Proving the ground-state spin of an eight-site piece of the triangular lattice as a site energy varies

The sites, with one orbital each, lie on a triangular grid:

 1   2       3
   4   5   6   7
             8

The 11 nearest-neighbour bonds are 1–2, 4–5–6–7–8, 1–4, 2–4, 2–5, 3–6, 3–7 and 6–8. The Hamiltonian is H = −t Σ hᵢⱼ + U Σ nᵢ↑nᵢ↓, where hᵢⱼ = Σσ (c†ᵢσ cⱼσ + h.c.) hops along a bond. Here t = −1 and U = 4, so energies are in units of |t|.

Let H(λ) be this Hamiltonian with the energy of site 6 raised by λ. E(S) is the finite model's lowest energy with 10 electrons and total spin S. Which spin is lowest at each point of 3 ≤ λ ≤ 6?

Lower bounds are rounded down, intervals where the spin is proved are rounded inwards, and those that contain a crossing outwards. Percentages come from the printed intervals.

Values on a grid prove nothing in between, but each E is a minimum of functions linear in λ, and so is concave. It therefore lies above the chord through any two lower bounds, between their points, and below the straight line ⟨H(λ)⟩ of any one trial state, whose slope is that state's occupation of the shifted sites. The lower bounds below come from verified Cholesky factorizations (the numbers of multiplets are 1176 for S = 0 and 1512 for S = 1; 7.2 s in all), and the lines from the lowest state at each point, rounded upwards.

λ | E(0) ≥ | line above E(0) | E(1) ≥ | line above E(1) | other spins ≥
3 | 3.2473 | 0.5489 + 0.8995λ | 3.1211 | 0.5992 + 0.8407λ | 5.3345
4 | 3.9308 | 1.7455 + 0.5464λ | 3.8725 | 1.2373 + 0.6589λ | 6.0422
4.5 | 4.1849 | 2.0705 + 0.4699λ | 4.1781 | 1.641 + 0.5639λ | 6.3105
4.6 | 4.2311 | 2.1395 + 0.4548λ | 4.2336 | 1.726 + 0.5452λ | 6.3581
5 | 4.4011 | 2.4242 + 0.3954λ | 4.4371 | 2.0716 + 0.4732λ | 6.5308
6 | 4.7288 | 3.1361 + 0.2655λ | 4.8311 | 2.8912 + 0.3234λ | 6.8596

The lines above E(0) from λ = 5 and 6 meet at λ ≈ 5.48037, at a height of 4.5911. The nearest rival chord, under E(1), is at 4.6264 there and clears both ends too, so S = 0 on that whole interval. Between λ = 4.5 and 4.6, the chord under E(0) minus the line 1.641 + 0.5639λ above E(1) goes from 0.00635 to −0.00384, which gives S = 1 from 4.5 up to 4.562. Between λ = 4.6 and 4.5, the chord under E(1) minus the line 2.1395 + 0.4548λ above E(0) goes from 0.00202 to −0.0080, which gives S = 0 from 4.6 down to 4.580. The points were chosen one at a time, each near the middle of a long stretch that was still open. Using every interval's chords and the lines from its two ends, they decide this much:

point added | proved | share of the range left open
3 and 6 | S = 1 on (3, 3.36); S = 0 on (5.67, 6) | 77%
4 | S = 1 on (3, 4.22); S = 0 on (5.53, 6) | 44%
5 | S = 1 on (3, 4.3); S = 0 on (4.79, 6) | 16%
4.5 | S = 1 on (3, 4.54); S = 0 on (4.65, 6) | 3.7%
4.6 | S = 1 on (3, 4.566); S = 0 on (4.58, 6) | 0.47%

The triplet and the singlet cross somewhere in 4.566 ≤ λ ≤ 4.580. At λ = 4.6 their lines' slopes are 0.5452 and 0.4548, so raising λ favours the singlet.